Grand potential of free fermions on a three-dimensional net with coordination 3, 4 and 5 at T = 1/2

The infinite net has sites A, B and C in each cell (r₁,r₂,r₃). The bonds are A–B, A–C, A–C(0,0,−1), B–B(1,0,0), B–C(0,−1,0), C–C(1,0,0) and their translates, where a bare letter means cell 0. Spinless fermions hop with the one-particle matrix h, whose elements are −1 on every bond, with site energies 1 measured from the chemical potential. With Boltzmann's constant 1, bound W = 1/2 − T ln 2 − Ω, where Ω is the grand potential per site.

Bounds are rounded outwards (lower ones down, upper ones up), and the gaps between them come from the printed numbers.

Over h's eigenvalues ε, Ω = ⟨ε⟩/2 − T⟨ln 2cosh(ε/2T)⟩. So W is the mean of g(x) = (1/2) ln cosh(√x) over the spectrum of x = h². As a sum of T ln(1 + x/ν²) over Matsubara frequencies ν, g has derivatives of alternating sign. The absolute entries of h map the site weights (2, 2, 3) to (10, 11, 15), at most 11/2 times as much, so x ≤ 121/4.

Summing the squares in a row of hᵏ gives the diagonal of h²ᵏ.
At A, h²: 4×1² = 4; h⁴: 4² + 3×2² + 11×1² = 39; h⁶: 3×10² + 9² + 13×3² + 6×2² + 18×1² = 540; h⁸: 39² + 2×32² + 28² + 4×20² + 5×18² + 2×15² + 2×12² + 6×8² + 18×4² + 8×3² + 19×2² + 18×1² = 9149.
At B, h²: 5×1² = 5; h⁴: 5² + 6×2² + 8×1² = 57; h⁶: 2×13² + 2×11² + 9² + 2×6² + 10×3² + 8×2² + 12×1² = 867; h⁸: 57² + 44² + 2×37² + 2×36² + 28² + 2×19² + 6×18² + 2×12² + 8×8² + 14×4² + 20×3² + 6×2² + 12×1² = 15205.
At C, h²: 6×1² = 6; h⁴: 6² + 7×2² + 11×1² = 75; h⁶: 16² + 3×13² + 2×10² + 2×6² + 13×3² + 10×2² + 14×1² = 1206; h⁸: 75² + 3×44² + 2×37² + 2×32² + 2×22² + 4×20² + 2×19² + 3×18² + 2×12² + 10×8² + 16×4² + 22×3² + 7×2² + 14×1² = 21905.

For k = 0, 1, …, the moments mₖ = ⟨xᵏ⟩ begin 1, 5, 57, 871, 46259/3, 887855/3, 5973559, 374748683/3. The means of (121/4 − x)xᵏ begin 101/4, 377/4, 3413/4, 131137/12, 681973/4, 35747747/12.

A Gauss, Radau or Lobatto rule replaces the spectrum by a few weighted nodes with the same moments up to order K, fixing none, one or both ends of x's range as nodes. The others are the roots of a polynomial that is orthogonal under the weight which vanishes at those ends. The rule integrates a Hermite interpolant of g, whose remainder has one sign, so rules with a node at 0 give lower bounds and the others upper bounds.
K = 1: Lobatto gives (101/121) g(0) + (20/121) g(121/4), so W ≥ 0.397.
   Gauss gives g(5), so W ≤ 0.778.
K = 2: Radau gives (32/57) g(0) + (25/57) g(57/5), so W ≥ 0.588.
   Radau gives 0.9522 g(377/101) + 0.04779 g(121/4) ≈ 0.600 + 0.115, so W ≤ 0.715.
K = 3: Lobatto gives 0.4906 g(0) + 0.4911 g(3413/377) + 0.01830 g(121/4) ≈ 0 + 0.569 + 0.044, so W ≥ 0.613.
   Gauss, from the roots of 16x² − 293x + 553, gives 0.7960 g(2.137) + 0.20395 g(16.176) ≈ 0.3268 + 0.3395, so W ≤ 0.667.
K = 4: Radau, from the roots of 1659x² − 41177x + 180420, gives 0.3830 g(0) + 0.5060 g(5.683) + 0.1110 g(19.14) ≈ 0 + 0.430 + 0.204, so W ≥ 0.634.
   Radau, from the roots of 303876x² − 4692367x + 7246471, gives 0.7382 g(1.740) + 0.2541 g(13.70) + 0.007711 g(121/4) ≈ 0.257 + 0.382 + 0.019, so W ≤ 0.658.
K = 5: Lobatto, from the roots of x² − 22.338x + 86.278, gives 0.35496 g(0) + 0.50330 g(4.967) + 0.13878 g(17.37) + 0.0029576 g(121/4) ≈ 0 + 0.389 + 0.241 + 0.007, so W ≥ 0.637.
   Gauss, from the roots of 103647x³ − 3145173x² + 21757871x − 19791031, gives 0.6011 g(1.069) + 0.3235 g(8.668) + 0.07536 g(20.61) ≈ 0.138 + 0.365 + 0.145, so W ≤ 0.648.

Gaps are relative to the last row's midpoint, W ≈ 0.643, and some odd K are skipped.
K | W ≥ | W ≤ | gap/W
6 | 0.6405 | 0.6456 | 0.79%
7 | 0.6413 | 0.6437 | 0.37%
8 | 0.6421 | 0.6433 | 0.19%
10 | 0.64247 | 0.64277 | 0.047%
12 | 0.642575 | 0.642650 | 0.012%
14 | 0.642600 | 0.642620 | 0.0031%
These rules and 14 exact moments took 0.3 s. The high-temperature series begins 5/4 − 19/8 + 871/90 − 786403/15120 ≈ −43.46, with growing terms. Over a range of T, K = 8 gives:
T | W ≥ | W ≤
2 | 0.282538 | 0.282539
1 | 0.464964 | 0.464977
1/2 | 0.6421 | 0.6433
1/4 | 0.761 | 0.773
1/8 | 0.824 | 0.854

Now reverse the hopping's sign on the A–C(0,0,−1) and B–B(1,0,0) bonds.
At A, h²: 4×1² = 4; h⁴: 4² + 3×2² + 11×1² = 39; h⁶: 3×10² + 9² + 11×3² + 20×1² = 500.
At B, h²: 5×1² = 5; h⁴: 5² + 4×2² + 8×1² = 49; h⁶: 13² + 4×9² + 8×3² + 14×1² = 579.
At C, h²: 6×1² = 6; h⁴: 6² + 5×2² + 11×1² = 67; h⁶: 16² + 2×11² + 2×10² + 9² + 11×3² + 4×2² + 16×1² = 910.
The moments become 1, 5, 155/3, 663, 27923/3, 138285, …, first differing at m₂. With the same K for both models, it takes K = 5 to prove that this lowers Ω, by W ≥ 0.652 against the old bound, W ≤ 0.648.